Cutting a C₂₂H₁₆ cation with four hexagons into fragments: lower bounds in the Hubbard model

The neutral parent is C₂₂H₁₆, with the SMILES C=Cc1c2ccccc2c(-c2ccccc2)c2ccccc12. Its 22 carbons, numbered in that order, have one π orbital each, and the 25 bonds are 1–2–…–16, 17–18–19–20–21–22, 3–22, 4–9, 10–17, 11–16 and 17–22. The Hamiltonian is H = −t Σ hᵢⱼ + U Σ nᵢ↑nᵢ↓, where hᵢⱼ = Σσ (c†ᵢσ cⱼσ + h.c.) hops along a bond. Here t = 1 and U = 8, so energies are in units of t.

We bound E₀, the lowest energy of this finite lattice model with 21 π electrons, using interacting pieces of at most six atoms.

Bounds are rounded outwards (lower ones down, upper ones up). Gaps and percentages come from the printed numbers.

From above, the best determinant found gives −7.187 and a matrix-product state of bond dimension 300 gives E₀ ≤ −9.825, with a hopping energy of −16.5. For a lower bound, put xᵢ = nᵢ − 1 and qᵢ = xᵢ²/2. Since Σxᵢ = −1, the on-site terms equal 8Σqᵢ − 4, and any multiple μ(Σxᵢ + 1) can be subtracted. If H is cut into pieces, E₀ is at least the sum of their lowest eigenvalues, each taken over all electron numbers N and spins S (Anderson's bound).

Start with the bonds. Each term is shared equally among those of the 25 pieces that contain it. Here μ = −3.6, which leaves a constant of −0.4. Like pieces share a row.

piece | how many | N, S | energy ≥
−h₁₂ + 8q₁ + 4q₂ + 3.6x₁ + 1.8x₂ | 1 | 1, 1/2 | −0.705
−h₂₃ + 4q₂ + (8/3)q₃ + 1.8x₂ + 1.2x₃ | 7 | 2, 0 | −0.953
−h₃₄ + (8/3)(q₃ + q₄) + 1.2(x₃ + x₄) | 7 | 2, 0 | −1.071
−h₅₆ + 4(q₅ + q₆) + 1.8(x₅ + x₆) | 10 | 2, 0 | −0.829

So E₀ ≥ −0.4 − 0.705 − 7×0.953 − 7×1.071 − 10×0.829 = −23.563. The pieces' ground states disagree: ⟨q₂⟩ is 0.094 in {2, 3} but 0.275 in {1, 2} (the symmetry-averaged trial state has 0.049). Moving a little of a term to the piece where it contributes the higher energy raises the sum.

The next table tunes the shares, then adds a free-electron piece that spans the whole graph (its minimum is −Σ|one-electron levels|), and then lets overlapping pieces trade terms Sᵢ·Sⱼ, xᵢxⱼ and longer hops that cancel in the sum. Each entry has its own tuned μ. A piece that lies inside a larger one is dropped. A linking piece is a bond that those rings miss, with its neighbours if that makes at most six.

pieces | how many | atoms in each | equal | tuned | free piece | trades | gap/hopping energy | seconds
bonds | 25 | 2 | −23.54 | −23.40 | −21.10 | −21.10 | 68% | 2.7
stars (an atom and its neighbours) | 21 | 3–4 | −14.40 | −12.91 | −12.91 | −12.84 | 18% | 4.9
connected triples | 35 | 3 | −15.88 | −14.64 | −14.64 | −14.60 | 29% | 6.6
hexagons with linking pieces | 6 | 5–6 | −12.03 | −11.37 | −11.37 | −11.30 | 8.9% | 30
connected sets of four | 59 | 4 | −15.57 | −12.41 | −12.41 | −12.24 | 15% | 47
bonds with all their neighbours | 24 | 4–6 | −13.98 | −11.93 | −11.93 | −11.73 | 12% | 70

For the hexagons with linking pieces, the three steps remove 30%, 0% and 3% of the equal shares' gap.

Here is a whole certificate on the hexagons with linking pieces, with the shares from the column “tuned” rounded. Here μ = −2.5, which leaves a constant of −1.5. Copies are images under the symmetries of H. A piece's slack is its mean in the symmetry-averaged trial state less its bound.

piece | copies | N, S | energy ≥ | slack
−(h₁₂ + h₂₃) − 0.7(h₃₄ + h₃,₂₂) + 8(q₁ + q₂) + 6.6q₃ + 2.1(q₄ + q₂₂) + 2.5(x₁ + x₂) + 1.9x₃ + 0.6(x₄ + x₂₂) | 1 | 5, 1/2 | −1.359 | 0.287
−0.3(h₃₄ + h₃,₂₂) − 0.2(h₄₉ + h₉,₁₀ + h₁₀,₁₇ + h₁₇,₂₂) + 1.4q₃ + 1.3(q₄ + q₂₂) + 1.1(q₉ + q₁₇) + 0.8q₁₀ + 0.6x₃ + 0.3(x₄ + x₉ + x₁₇ + x₂₂) + 0.4x₁₀ | 1 | 5, 1/2 | −0.762 | 0.282
−(h₄₅ + h₅₆ + h₆₇ + h₇₈ + h₈₉) − 0.8h₄₉ + 4.6q₄ + 8(q₅ + q₆ + q₇ + q₈) + 4.9q₉ + 1.6(x₄ + x₉) + 2.5(x₅ + x₆ + x₇ + x₈) | 2 | 6, 0 | −2.240 | 0.271
−0.8(h₉,₁₀ + h₁₀,₁₇) − h₁₀,₁₁ − 0.3(h₁₁,₁₂ + h₁₁,₁₆) + 2(q₉ + q₁₇) + 7.2q₁₀ + 4.3q₁₁ + q₁₂ + q₁₆ + 0.6(x₉ + x₁₇) + 2.1x₁₀ + 1.2x₁₁ + 0.3(x₁₂ + x₁₆) | 1 | 6, 0 | −1.401 | 0.409
−0.7(h₁₁,₁₂ + h₁₁,₁₆) − (h₁₂,₁₃ + h₁₃,₁₄ + h₁₄,₁₅ + h₁₅,₁₆) + 3.7q₁₁ + 7(q₁₂ + q₁₆) + 8(q₁₃ + q₁₄ + q₁₅) + 1.3x₁₁ + 2.2(x₁₂ + x₁₆) + 2.5(x₁₃ + x₁₄ + x₁₅) | 1 | 6, 0 | −1.926 | 0.083

So E₀ ≥ −1.5 − 1.359 − 0.762 − 2×2.240 − 1.401 − 1.926 = −11.428. The slacks of all copies add up to 1.603, which is this certificate's gap, and 34% of that lies in the piece on {4, 5, 6, 7, 8, 9} and its image. The best entry in the table of all the cuts gives −11.30 ≤ E₀ ≤ −9.825.